Concavity in a coupling for a lattice exciton on an open chain of three sites

The bonds ⟨ij⟩ are 1–2, 2–3. An electron hops with amplitude −t and a hole with −t′. They have energy U on the same site and V on bonded sites. Bound the lowest eigenvalue E(U) over the whole range given, and at its midpoint the ground-state mean O of dH/dU, which is the projector on sharing a site.
  (a) t = 1; t′ = 4; V = −2; −4 ≤ U ≤ −2
  (b) t = 2; t′ = 3; V = −1; −14 ≤ U ≤ −10
  (c) t = 2; t′ = 1; V = −1; −11 ≤ U ≤ −5
  (d) t = 2; t′ = 3; V = 0; −9 ≤ U ≤ −7

Bounds are rounded outwards (lower ones down, upper ones up). Percentages come from the rounded numbers as printed.

(a) Let ψ depend on the particles' sites, in the order named. No off-diagonal element is positive, so by Perron–Frobenius some ground state is nonnegative and has every symmetry. Up to the site permutation (1 3), the amplitudes (with their weights) are ψ₁ on [1,1] (2), ψ₂ on [1,2] (2), ψ₃ on [1,3] (2), ψ₄ on [2,1] (2), ψ₅ on [2,2] (1). The weight w counts the configurations that share an amplitude. H is symmetric for the squared norm Σ wψ², and ⟨H⟩ = Σ wψ(Hψ)/Σ wψ². On the amplitudes, H acts as
  (Hψ)₁ = Uψ₁ − 4ψ₂ − ψ₄
  (Hψ)₂ = −4ψ₁ − 2ψ₂ − 4ψ₃ − ψ₅
  (Hψ)₃ = −4ψ₂ − ψ₄
  (Hψ)₄ = −ψ₁ − ψ₃ − 2ψ₄ − 4ψ₅
  (Hψ)₅ = −2ψ₂ − 8ψ₄ + Uψ₅

For any positive ψ, the lowest level is a weighted average of the entry-by-entry ratios Hψ/ψ, as the overlap of ψ with that nonnegative ground state shows. So the least ratio is a lower bound (Barta). Barta's bound at the two ends:
  at U = −4, ψ = (26, 29, 16, 35, 58) gives Hψ = (−255, −284, −151, −344, −570) and E ≥ −344/35 ≥ −9.83
  at U = −2, ψ = (23, 31, 18, 35, 50) gives Hψ = (−205, −276, −159, −311, −442) and E ≥ −205/23 ≥ −8.92
A minimum of linear functions is concave, so in between E lies above the chord through these bounds: E ≥ −8.01 + 0.455U.

The trial state (4, 5, 3, 6, 9) gives
  E ≤ [−208 − 470 − 156 − 660 − 522 + (32 + 81)U]/(32 + 50 + 18 + 72 + 81) = (−2016 + 113U)/253,
so −9.375 ≤ E(−3) ≤ −9.3. The midpoint's ground state is a trial state at both ends, so E(midpoint ± s) ≤ E(midpoint) ± sO. Thus (−8.92 + 9.3) ≤ O ≤ (−9.3 + 9.83), or 0.380 ≤ O ≤ 0.530. Numerically (uncertified) E(−3) ≈ −9.313 and O ≈ 0.461, so the range is 33% of |O|.

(b) Now
  (Hψ)₁ = Uψ₁ − 3ψ₂ − 2ψ₄
  (Hψ)₂ = −3ψ₁ − ψ₂ − 3ψ₃ − 2ψ₅
  (Hψ)₃ = −3ψ₂ − 2ψ₄
  (Hψ)₄ = −2ψ₁ − 2ψ₃ − ψ₄ − 3ψ₅
  (Hψ)₅ = −4ψ₂ − 6ψ₄ + Uψ₅

Barta's bound at the two ends:
  at U = −14, ψ = (22, 11, 4, 12, 45) gives Hψ = (−365, −179, −57, −199, −746) and E ≥ −365/22 ≥ −16.60
  at U = −10, ψ = (30, 19, 8, 21, 60) gives Hψ = (−399, −253, −99, −277, −802) and E ≥ −401/30 ≥ −13.37
The chord gives E ≥ −5.295 + 0.8075U.

The trial state (5, 3, 1, 3, 10) gives
  E ≤ [−150 − 246 − 30 − 270 − 300 + (50 + 100)U]/(50 + 18 + 2 + 18 + 100) = (−996 + 150U)/188,
so −14.985 ≤ E(−12) ≤ −14.87. The ends then give (−13.37 + 14.87)/2 ≤ O ≤ (−14.87 + 16.6)/2, or 0.750 ≤ O ≤ 0.865. Numerically E(−12) ≈ −14.883 and O ≈ 0.811, so the range is 14% of |O|.

(c) Now
  (Hψ)₁ = Uψ₁ − ψ₂ − 2ψ₄
  (Hψ)₂ = −ψ₁ − ψ₂ − ψ₃ − 2ψ₅
  (Hψ)₃ = −ψ₂ − 2ψ₄
  (Hψ)₄ = −2ψ₁ − 2ψ₃ − ψ₄ − ψ₅
  (Hψ)₅ = −4ψ₂ − 2ψ₄ + Uψ₅

Barta's bound at the two ends:
  at U = −11, ψ = (23, 11, 3, 9, 49) gives Hψ = (−282, −135, −29, −110, −601) and E ≥ −135/11 ≥ −12.28
  at U = −5, ψ = (28, 24, 9, 21, 58) gives Hψ = (−206, −177, −66, −153, −428) and E ≥ −214/29 ≥ −7.38
The chord gives E ≥ −3.304 + 0.816U, with its left end kept and its slope rounded down.

The trial state (6, 4, 1, 3, 13) gives
  E ≤ [−120 − 296 − 20 − 180 − 286 + (72 + 169)U]/(72 + 32 + 2 + 18 + 169) = (−902 + 241U)/293,
so −9.832 ≤ E(−8) ≤ −9.65. The ends then give (−7.38 + 9.65)/3 ≤ O ≤ (−9.65 + 12.28)/3, or 0.756 ≤ O ≤ 0.877. Numerically E(−8) ≈ −9.662 and O ≈ 0.826, so the range is 15% of |O|.

(d) Now
  (Hψ)₁ = Uψ₁ − 3ψ₂ − 2ψ₄
  (Hψ)₂ = −3ψ₁ − 3ψ₃ − 2ψ₅
  (Hψ)₃ = −3ψ₂ − 2ψ₄
  (Hψ)₄ = −2ψ₁ − 2ψ₃ − 3ψ₅
  (Hψ)₅ = −4ψ₂ − 6ψ₄ + Uψ₅

Barta's bound at the two ends:
  at U = −9, ψ = (28, 18, 8, 20, 57) gives Hψ = (−346, −222, −94, −243, −705) and E ≥ −235/19 ≥ −12.37
  at U = −7, ψ = (28, 21, 10, 23, 57) gives Hψ = (−305, −228, −109, −247, −621) and E ≥ −109/10 = −10.9
The chord gives E ≥ −5.755 + 0.735U.

The trial state (7, 5, 2, 5, 14) gives
  E ≤ [−350 − 550 − 100 − 600 − 700 + (98 + 196)U]/(98 + 50 + 8 + 50 + 196) = (−2300 + 294U)/402,
so −11.635 ≤ E(−8) ≤ −11.57. The ends then give (−10.9 + 11.57) ≤ O ≤ (−11.57 + 12.37), or 0.670 ≤ O ≤ 0.800. Numerically E(−8) ≈ −11.579 and O ≈ 0.729, so the range is 18% of |O|.